Ground-state phase diagram of the 4-state Potts model on the stacked kagome lattice

The infinite stacked kagome lattice consists of the integer points (x, y, z) with x and y not both even, with metric R² = x² + xy + y² + z². Each site has one of 4 colours s, and H = Σ J δ(sᵢ, sⱼ), counting each pair once, with couplings labelled by symmetry class.

class | R² | example | pairs per site
1 | 1 | (1,0,0) to (0,1,0), Δz = 0 | 2
1′ | 1 | (1,0,0) to (1,0,1), Δz = ±1 | 1
2 | 2 | (0,1,0) to (1,0,1) | 4

Bound the ground-state energy per site, E₀, for all real J₁, J₁′ and J₂.

With spatial averages P = ⟨δ(sᵢ, sⱼ)⟩, the energy per site is E = 2J₁P₁ + J₁′P₁′ + 4J₂P₂. An inequality that holds in every state of a small cluster can be averaged over all the cluster's symmetry images. That makes it a linear constraint on these moments in any configuration, periodic or not. Below, a, b, c, … are the values on a cluster's sites, in order, and brackets give the classes of their pairs.

On the right triangle a (1,0,0), b (0,1,0), c (1,0,1) [ab in class 1; ac in 1′; bc in 2], weights −1, 1, 1 give ⟨Σ N²⟩ = 3 − 2P₁ − 2P₁′ + 2P₂ ≥ 1, or L₁ = 1 − P₁ − P₁′ + P₂ ≥ 0. Here N is the total weight of the sites of one colour, and 4 integers with a given sum have the least Σ N² when as equal as possible.
On the sites of L₁, weights 1, −1, 1 give ⟨Σ N²⟩ = 3 − 2P₁ + 2P₁′ − 2P₂ ≥ 1, or L₂ = 1 − P₁ + P₁′ − P₂ ≥ 0.
On the triangle a (1,0,0), b (0,1,0), c (1,1,1) [ab in 1; ac, bc in 2], weights 1, 1, −1 give ⟨Σ N²⟩ = 3 + 2P₁ − 4P₂ ≥ 1, or L₃ = 1 + P₁ − 2P₂ ≥ 0.
On a (1,0,0), b (0,1,0), c (1,1,0), d (1,0,1), e (0,1,1) [ab, ac, bc, de in 1; ad, be in 1′; ae, bd, cd, ce in 2], weights 1, 1, 1, −1, −1 give ⟨Σ N²⟩ = 5 + 8P₁ − 4P₁′ − 8P₂ ≥ 1, or L₄ = 1 + 2P₁ − P₁′ − 2P₂ ≥ 0.
On a (1,0,0), b (0,1,0), c (1,1,0), d (1,0,1), e (0,1,1), f (1,1,1) [ab, ac, bc, de, df, ef in 1; ad, be, cf in 1′; ae, af, bd, bf, cd, ce in 2], unit weights give ⟨Σ N²⟩ = 6 + 12P₁ + 6P₁′ + 12P₂ ≥ 4+4+1+1, or L₅ = −2 + 6P₁ + 3P₁′ + 6P₂ ≥ 0.

These, with the obvious P₁ ≥ 0, P₁′ ≥ 0 and P₂ ≥ 0, enclose a polytope with 8 vertices. As E is linear, its least value at a vertex bounds E₀ from below.

vertex | k with Lₖ = 0 | P₁ | P₁′ | P₂ | E
I | 1, 2, 3, 4 | 1 | 1 | 1 | 2J₁ + J₁′ + 4J₂
II | 1, 4 | 0 | 1 | 0 | J₁′
III | 1, 2 | 1 | 0 | 0 | 2J₁
IV | 2, 3 | 1/3 | 0 | 2/3 | (2J₁ + 8J₂)/3
V | 5 | 1/3 | 0 | 0 | 2J₁/3
VI | 5 | 0 | 2/3 | 0 | 2J₁′/3
VII | 3, 4 | 0 | 0 | 1/2 | 2J₂
VIII | 5 | 0 | 0 | 1/3 | 4J₂/3

Periodic structures realize these:
I: colour 1 everywhere.
II: colour 1 at (0,1,0); colour 2 at (1,1,0); otherwise colour 3, with periods (0,0,1), (2,0,0), (0,2,0) (3-site cell).
III: colour 1 where z ≡ 0 mod 2; otherwise colour 2 (6-site cell).
IV: colour 1 where x + z ≡ 0 mod 2; otherwise colour 2 (6-site cell).
V: colour 1 at (1,0,0); colour 2 at (1,0,1); colour 3 at (0,1,0), (1,1,0); otherwise colour 4, with periods (2,0,0), (0,2,0), (0,0,2) (6-site cell).
VI: colour 1 at (1,0,0); colour 2 at (1,0,1); colour 3 at (0,1,0), (0,1,1); otherwise colour 4, with periods (2,0,0), (0,2,0), (0,0,2) (6-site cell).
VII: colour 1 at (0,1,0), (1,1,1); colour 2 at (1,0,0), (0,1,1); otherwise colour 3, with periods (2,0,0), (0,2,0), (0,0,2) (6-site cell).
VIII: colour 1 at (1,0,1); colour 2 at (0,1,0); colour 3 at (1,1,0), (0,1,1); otherwise colour 4, with periods (2,0,0), (0,2,0), (0,0,2) (6-site cell).

As all 8 are realized, the bound is always exact. A realized vertex is a ground state wherever no adjacent vertex (in brackets) is lower, for example:
II: J₁ + 2J₂ ≥ 0 (I), 2J₁ ≥ J₁′ (III), J₁′ ≤ 0 (VI), 2J₂ ≥ J₁′ (VII).
III: J₁′ + 4J₂ ≥ 0 (I), J₁′ ≥ 2J₁ (II), 2J₂ ≥ J₁ (IV), J₁ ≤ 0 (V).
IV: 4J₁ + 3J₁′ + 4J₂ ≥ 0 (I), J₁ ≥ 2J₂ (III), J₁ + J₂ ≤ 0 (VII).
V: J₁ ≥ 0 (III), J₁′ ≥ J₁ (VI), 2J₂ ≥ J₁ (VIII).
VI: J₁′ ≥ 0 (II), J₁ ≥ J₁′ (V), 2J₂ ≥ J₁′ (VIII).
VII: 2J₁ + J₁′ + 2J₂ ≥ 0 (I), J₁′ ≥ 2J₂ (II), J₁ + J₂ ≥ 0 (IV), J₂ ≤ 0 (VIII).
VIII: J₁ ≥ 2J₂ (V), J₁′ ≥ 2J₂ (VI), J₂ ≥ 0 (VII).

The last table starts from the box in which each moment has its own range, and admits the Lₖ by cluster size. It counts the region's vertices and those that a structure realizes. The searches whose results were kept took 0.01 s, with candidate clusters and inequalities already listed.

inequalities | vertices | realized | relative volume
none | 8 | 3 | 2.66
up to 3 sites | 7 | 5 | 1.25
up to 5 sites | 6 | 5 | 1.03
up to 6 sites | 8 | 8 | 1.00